Casimir bounds for Fe₈ as an 8-site fragment of the triangular lattice

Sites 1, 3, 4, 5, 6, 8 are Fe³⁺ (s = 5/2); sites 2, 7 are Fe²⁺ (s = 2). H = Σ J Sᵢ·Sⱼ over 13 bonds (model values, cm⁻¹):
J = 20 on 1–3, 1–4, 3–4, 3–6, 5–6, 5–8, 6–8
J = 6 on 2–3, 2–5, 2–6, 3–7, 4–7, 6–7
Bound E₀, the lowest of its 1,166,400 energies, by splitting H into solvable pieces.

Bounds, including those in the coupled state's steps, are rounded outwards (lower ones down, upper ones up). Gaps, the slack and its shares come from the printed numbers.

If H is a sum of pieces, E₀ is at least the sum of their lowest eigenvalues. S(A) sums the spins on the sites A, so S(A)² = Σ s(s+1) + 2Σ Sᵢ·Sⱼ. Two such spins of sizes a and b, coupled to c (written a ⊗ b → c), have S(A)·S(B) = [c(c+1) − a(a+1) − b(b+1)]/2. Images are under (1 8)(2 7)(3 6)(4 5).

Minimizing each bond, E₀ ≥ −7×20×(5/2)×(5/2 + 1) − 6×6×2×(5/2 + 1) = −1477. That would need S₃·S(1,2,4,6,7) = −3×8.75 − 2×7 = −40.25, below its minimum −31.25.

A star is a site with some of its neighbours. A linear program shares the couplings among stars:
  6 S₃·S(1,2,4,6,7) ≥ −6×(5/2)×(23/2 + 1) = −187.5; likewise S₆·S(2,3,5,7,8)
  4 S₃·S(1,4,6) ≥ −4×(5/2)×(15/2 + 1) = −85; likewise S₆·S(3,5,8)
  6 S₄·S(1,3,7) ≥ −6×(5/2)×(7 + 1) = −120; likewise S₅·S(2,6,8)
  10 S₁·S(3,4) ≥ −10×(5/2)×(5 + 1) = −150; likewise S₈·S(5,6)
  4 S₄·S(1,3) ≥ −4×(5/2)×(5 + 1) = −60; likewise S₅·S(6,8)
Pairs in several pieces get their full J: 10 + 6 + 4 = 20 on 1–3, 1–4; 2×6 + 2×4 = 20 on 3–4, 3–6 (and pairs equivalent by symmetry). So E₀ ≥ −2×187.5 − 2×85 − 2×120 − 2×150 − 2×60 = −1205. No weights do better: ⟨Sᵢ·Sⱼ⟩ = −7.5 on 1–3, 1–4, 3–4, 5–6, 5–8, 6–8; −5 on 2–3, 2–5, 2–6, 3–7, 4–7, 6–7; −6.25 on 3–6 obeys all such inequalities at this energy. But it makes S(1,3,4)² = 26.25 + 2×(−3×7.5) = −18.75, below its minimum 0.75.

Adding triangles:
  10 S(1,3,4)² ≥ 10×(1/2)×(3/2) = 7.5; likewise S(5,6,8)²
  3 S(2,3,6)² ≥ 0; likewise S(3,6,7)²
  6 S₂·S₅ ≥ −6×2×(5/2 + 1) = −42; likewise S₄·S₇
  8 S₃·S₆ ≥ −8×(5/2)×(5/2 + 1) = −70
Pairs in several pieces get their full J: 8 + 2×6 = 20 on 3–6 (and pairs equivalent by symmetry). Subtract the squares' s(s+1) terms, 72×8.75 + 6×6 = 666. So E₀ ≥ 2×7.5 − 2×42 − 70 − 666 = −805. Bicliques such as S(1,7)·S(3,4) gain nothing.

S(A)², S(B)² and S(A)·S(B) commute, so mixed pieces are solvable too, bonded or not:
  6 S₃·S(1,2,4,6) + 1.15 S(1,2,4,6)² is least at 5/2 ⊗ 13/2 → 4: 6×(−18.75) + 1.15×48.75 = −56.4375 [2 images]
  −1.3 S₁·S(5,6,8) + 2 S(5,6,8)² is least at 5/2 ⊗ 1/2 → 3: −1.3×1.25 + 2×0.75 = −0.125 [2 images]
  2.1 S(1,3)·S(4,6) + 2.2 S(1,3)² + 0.4 S(4,6)² is least at 2 ⊗ 5 → 3: 2.1×(−12) + 2.2×6 + 0.4×30 = 0 [2 images]
  −2.3 S₂·S(1,4,8) + 0.65 S(1,4,8)² is least at 2 ⊗ 7/2 → 11/2: −2.3×7 + 0.65×15.75 = −5.8625 [2 images]
  1.9 S₃·S(1,4,6) + 0.45 S(1,4,6)² is least at 5/2 ⊗ 9/2 → 2: 1.9×(−13.75) + 0.45×24.75 = −14.9875 [2 images]
  6 S₄·S(1,3,7) + 1.85 S(1,3,7)² is least at 5/2 ⊗ 4 → 3/2: 6×(−12.5) + 1.85×20 = −38 [2 images]
  −4 S₃·S(5,8) + 1.7 S(5,8)² is least at 5/2 ⊗ 2 → 9/2: −4×5 + 1.7×6 = −9.8 [2 images]
  −1.4 S₁·S₇ ≥ −1.4×(5/2)×2 = −7; likewise S₂·S₈
Pairs in several pieces get their full J: 2.3 − 2.3 = 0 on 1–2, 2–4; 6 + 4.4 + 4 + 3.7 + 1.9 = 20 on 1–3; 6 + 4 + 3.4 + 2.3 + 2.1 + 1.3 + 0.9 = 20 on 1–4; 1.3 − 1.3 = 0 on 1–5; 2.3 + 2.1 + 0.9 − 1.3 − 4 = 0 on 1–6; 3.7 − 1.4 − 2.3 = 0 on 1–7; 2×1.3 − 2×1.3 = 0 on 1–8; 3.7 + 2.3 = 6 on 2–6; 2×6 + 4 + 2.1 + 1.9 = 20 on 3–4; 2.3 + 0.9 + 0.8 − 4 = 0 on 3–5; 2×6 + 2×2.1 + 2×1.9 = 20 on 3–6 (and pairs equivalent by symmetry). Subtract the squares' s(s+1) terms, 50.1×8.75 + 6×6 = 474.375. So E₀ ≥ −2×56.4375 − 2×0.125 − 2×5.8625 − 2×14.9875 − 2×38 − 2×9.8 − 2×7 − 474.375 = −738.8.

Any state's mean energy bounds E₀ from above. A collinear state with 3, 4, 5 down frustrates 2–6, 3–4, 6–7, 6–8 and gives −5×125 − 4×30 + 2×30 + 2×125 = −435. In a coupled state Sᵢ acts as gᵢS(A) (projection theorem), with g = 1 at first. Joining A to B adds the energy K times the product S(A)·S(B), where K = Σ J gᵢgⱼ over the bonds between them:
  Align S(2,4) to 9/2: g = 4/9 for s = 2 and 5/9 for s = 5/2.
  S₅ with S₈, 5/2 ⊗ 5/2 → 2: product (6 − 8.75 − 8.75)/2 = −5.75, K = 20, energy −115; g scales by 1/2 and 1/2.
  S(2,4) with S₇, 9/2 ⊗ 2 → 5/2: product (8.75 − 24.75 − 6)/2 = −11, K = 6×(5/9) = 10/3, energy −110/3; g scales by (24.75 − 11)/8.75 = 11/7 and −4/7.
  S₁ with S(2,4,7), 5/2 ⊗ 5/2 → 2: product (6 − 8.75 − 8.75)/2 = −5.75, K = 20×(55/63) = 1100/63, energy −6325/63; g scales by 1/2 and 1/2.
  S(1,2,4,7) with S₆, 2 ⊗ 5/2 → 9/2: product (24.75 − 6 − 8.75)/2 = 5, K = 6×(22/63) + 6×(−2/7) = 8/21, energy 40/21; g scales by (6 + 5)/24.75 = 4/9 and 5/9.
  S(1,2,4,6,7) with S₃, 9/2 ⊗ 5/2 → 2: product (6 − 24.75 − 8.75)/2 = −13.75, K = 20×(2/9) + 6×(88/567) + 20×(110/567) + 20×(5/9) + 6×(−8/63) = 1588/81, energy −21835/81; g scales by (24.75 − 13.75)/6 = 11/6 and −5/6.
  S(1,2,3,4,6,7) with S(5,8), 2 ⊗ 2 → 0: product (0 − 6 − 6)/2 = −6, K = 6×(484/1701)×(1/2) + 2×20×(1/2)×(55/54) = 12034/567, energy < −127.3439.
So E₀ ≤ −115 − 110/3 − 6325/63 + 40/21 − 21835/81 − 127.3439 < −647.07, with S = 0.

method | certified E₀ | relative gap to −688.90
13 bonds | ≥ −1477.00 | 114%
+ 70 stars | ≥ −1205.00 | 75%
+ 6 triangles | ≥ −805.00 | 17%
+ 5 bicliques | ≥ −805.00 | 17%
16 pieces as above | ≥ −738.80 | 7.2%
best mixed pieces found (0.3 s) | ≥ −733.68 | 6.5%
SDP, ⟨O†O⟩ ≥ 0 for O linear in the spins (16 moments, <0.1 s) | ≥ −801.86 | 16%
SDP, O quadratic (230 moments, 0.1 s) | ≥ −699.48 | 1.5%
collinear | ≤ −435.00 | 37%
coupled | ≤ −647.07 | 6.1%
matrix-product state (80 multiplets kept, S = 3, 2 s) | ≤ −688.90 | 0

Uncertified ⟨Sᵢ·Sⱼ⟩, averaged over images, in the matrix-product state (coupled state in brackets): −4.10 (−3.06) on 1–3, −4.96 (−5.38) on 1–4, −2.95 (−1.78) on 2–3, −5.39 (−3.48) on 2–5, 1.18 (1.75) on 2–6, −2.71 (−2.86) on 3–4, −6.59 (−7.64) on 3–6. The last split's slack, −688.9 + 738.8 = 49.9, divides among its pieces by how far their means in that state (from unrounded correlations) exceed their minima:
piece | mean | minimum | share with images
−1.3 S₁·S(5,6,8) + 2 S(5,6,8)² | 5.7 | −0.125 | 23%
6 S₄·S(1,3,7) + 1.85 S(1,3,7)² | −33.9 | −38 | 16%
6 S₃·S(1,2,4,6) + 1.15 S(1,2,4,6)² | −53.0 | −56.4375 | 14%
2.1 S(1,3)·S(4,6) + 2.2 S(1,3)² + 0.4 S(4,6)² | 3.3 | 0 | 13%
−1.4 S₁·S₇ | −4.5 | −7 | 10%
−4 S₃·S(5,8) + 1.7 S(5,8)² | −7.4 | −9.8 | 10%
−2.3 S₂·S(1,4,8) + 0.65 S(1,4,8)² | −4.0 | −5.8625 | 7%
1.9 S₃·S(1,4,6) + 0.45 S(1,4,6)² | −13.6 | −14.9875 | 6%
Rounding makes the shares total 99%.